Moment hierarchy for the mixed-field Ising antiferromagnet on the hyperoctagon lattice, g = 1.5, h = 1.2

Spins 1/2 with Pauli matrices X, Y, Z sit on the infinite hyperoctagon lattice (the cubic three-coordinated net (10,3)-a). Its 3D cell has four sites (A1 to A4), and A3(0,1,0) is A3 shifted by (0,1,0) cells. Each cell's six bonds are equivalent, with J = 1: A1–A2, A1–A3(0,1,0), A1–A4(0,0,−1), A2–A3, A2–A4, A3–A4(1,0,0).
H = Σ J ZᵢZⱼ − h Σ Xᵢ − g Σ Zᵢ counts each bond once, with g = 1.5 and h = 1.2. Bound the ground-state energy per site, e.

Bounds and proved ranges are rounded outwards (lower ends down, upper ends up). Gaps and percentages come from the printed numbers.

Let z be the mean of ⟨ZZ⟩ over the bonds, x that of ⟨X⟩ over the sites and m that of ⟨Z⟩ over the sites. Then e = 1.5 z − 1.2 x − 1.5 m. Squares give a first bound. Products are symmetrized, so that anticommuting strings cancel, and a string outside H is bounded by ±1.
Call A1 site 0 and A2, A3(0,1,0), A4(0,0,−1) sites 1 to 3, with T₁ = Z₀Z₁+Z₀Z₂+Z₀Z₃, T₂ = X₀ and T₃ = Z₀. For V = −1.62 − 0.42 T₁ + T₂ + 0.71 T₃,
  0 ≤ V² = 2.6244 + 1.3608 T₁ − 3.24 T₂ − 2.3004 T₃ + 0.1764 T₁² − 0.84 T₁T₂ − 0.5964 T₁T₃ + T₂² + 1.42 T₂T₃ + 0.5041 T₃².
On average T₁ = 3z, T₂ = x, T₃ = m, T₁² ≤ 9, T₁T₂ = 0, T₁T₃ = 3m, T₂² = 1, T₂T₃ = 0 and T₃² = 1, so 4.0824 z − 3.24 x − 4.0896 m ≥ −5.7161.
Multiplying by 0.3668 gives e ≥ −2.09667 + R, with the remainder R = 0.00258 z − 0.01157 x + 0.00007 m (rounded away from zero). Since z ≥ −1, x ≤ 1 and m ≥ −1, R ≥ −0.01422. So e ≥ −2.1109.

Any state bounds e from above. These repeat a unit along the given cell vectors, perhaps with commuting or disjoint gates on top, so that interval arithmetic can evaluate them on the infinite lattice.
optimized unit | repeated by | e ≤
eight unentangled spins | (1,1,0) (1,0,1) (0,1,1) | −1.8030
eight spins with 12 commuting gates exp(−iθSᶻSᶻ), one a bond, in local axes | (1,1,0) (1,0,1) (0,1,1) | −1.8110
one 16-site cluster | (1,1,2) (1,−1,0) (0,1,−1) | −1.8089
one 16-site cluster joined by two 4-site, two 3-site and one 2-site gate | (1,1,2) (1,−1,0) (0,1,−1) | −1.8122

The matrix ⟨P†Q⟩ over any list of operators is positive semidefinite in every state. A ground state averaged over symmetries keeps its energy, so entries can be equated under translations and 24 point operations, and many vanish or coincide by spin symmetries and time reversal. Optimizing over the remaining entries, or moments, is a semidefinite program, whose dual certificate is verified in interval arithmetic. The list is centred on A1, with 1 included, and reach is the sum of an operator's sites' distances from the centre, in bonds. For example, with A1, A2, A3(0,1,0), A4(0,0,−1) as sites 0 to 3, the matrix's real part includes
P \ Q | Z₀ | Z₁ | Z₂ | Z₃ | iY₀
Z₀ | 1 | z | z | z | x
Z₁ | z | 1 | ⟨Z₁Z₂⟩ | ⟨Z₁Z₂⟩ | 0
Z₂ | z | ⟨Z₁Z₂⟩ | 1 | ⟨Z₁Z₂⟩ | 0
Z₃ | z | ⟨Z₁Z₂⟩ | ⟨Z₁Z₂⟩ | 1 | 0
iY₀ | x | 0 | 0 | 0 | 1

rung | operators added (how many) | moments | e ≥ | relative gap to −1.8122 | uncertified z, x, m | seconds
1 | X, Y, Z to reach 1 (12); H's own bond strings to reach 1 (3) | 12 | −1.8955 | 4.6% | −0.65, 0.60, 0.13 | <0.1
2 | X, Y, Z to reach 3 (66); H's own bond strings to reach 5 (21) | 154 | −1.8519 | 2.2% | −0.67, 0.55, 0.13 | 0.1
3 | other Pauli strings on bonds to reach 1 (24) | 258 | −1.8247 | 0.69% | −0.67, 0.54, 0.12 | 0.2
4 | products of spins two steps apart to reach 2 (81) | 624 | −1.8196 | 0.41% | −0.67, 0.53, 0.12 | 0.6
5 | three-spin products to reach 2 (81) | 946 | −1.8177 | 0.30% | −0.67, 0.53, 0.11 | 1
6 | H's own bond strings to reach 7 (45); other Pauli strings on bonds to reach 3 (72); three-spin products to reach 3 (243) | 2431 | −1.8155 | 0.18% | −0.68, 0.53, 0.11 | 17
Three-spin products live on connected triples.

Starting from rung 5's −1.8177, each group of operators is either dropped or extended by one shell, and the extensions' gains were used to choose rung 6:
operators | e ≥ if dropped | next reach (how many) | moments | e ≥ if extended
X, Y, Z | −1.8218 | 4 (138) | 1896 | −1.8160
H's own bond strings | −1.8179 | 7 (45) | 1304 | −1.8176
other Pauli strings on bonds | −1.8182 | 3 (72) | 1290 | −1.8166
products of spins two steps apart | −1.8195 | 4 (216) | 2568 | −1.8160
three-spin products | −1.8196 | 3 (243) | 1810 | −1.8157
Dropping X, Y, Z costs most, 0.0041 or 75% of that rung's gap. Of the extensions that were run, that of three-spin products gains most, 0.002 or 36% of that rung's gap. Adding other Pauli strings on bonds gained 0.0272 at first, but only 0.0005 of that is lost by dropping them now.

Rung 6 raises the −2.1109 worked out above to −1.8155, with a separate certificate that isn't printed. So −1.8155 ≤ e ≤ −1.8122, which is 0.0092 to 0.0125 below the unentangled state's −1.8030. Diagonalizing 16 sites with periods (1,2,1) (1,0,1) (1,0,−1) gives an uncertified −1.8130. Minimizing and maximizing a mean under rung 5 and e ≤ −1.8122 bounds it too.
symmetry-averaged mean | rung 6, uncertified | best trial state | proved range
z | −0.675 | −0.686 | −0.754 to −0.579
x | 0.527 | 0.515 | 0.460 to 0.603
m | 0.114 | 0.110 | 0.077 to 0.157
ZZ on A1–A3 (2 steps) | 0.683 | not run | 0.590 to 0.760
ZZ on A1–A3(−1,0,0) (3 steps) | −0.654 | not run | −0.745 to −0.534
ZZ on A1–A1(0,1,0) (3 steps) | −0.654 | not run | −0.745 to −0.533
ZZ on A1–A2(1,0,0) (4 steps) | 0.681 | not run | not run
ZZ on A1–A1(1,1,0) (4 steps) | 0.681 | not run | not run

At other values of g, rung 5 and a state with commuting gates, its repeating unit and angles chosen afresh for each row, give these bounds, beside the rung's uncertified means:
g | e ≥ | e ≤ | relative gap | z | x | m | ZZ on A1–A3
0 | −1.7480 | −1.7448 | 0.18% | −0.82 | 0.43 | 0.00 | 0.81
0.5 | −1.7544 | −1.7509 | 0.20% | −0.81 | 0.44 | 0.03 | 0.80
1 | −1.7754 | −1.7710 | 0.25% | −0.77 | 0.47 | 0.06 | 0.76
2 | −1.8983 | −1.8858 | 0.66% | −0.46 | 0.64 | 0.22 | 0.53
2.5 | −2.0543 | −2.0297 | 1.2% | −0.07 | 0.76 | 0.42 | 0.33
3.5 | −2.6171 | −2.6130 | 0.16% | 0.41 | 0.70 | 0.68 | 0.47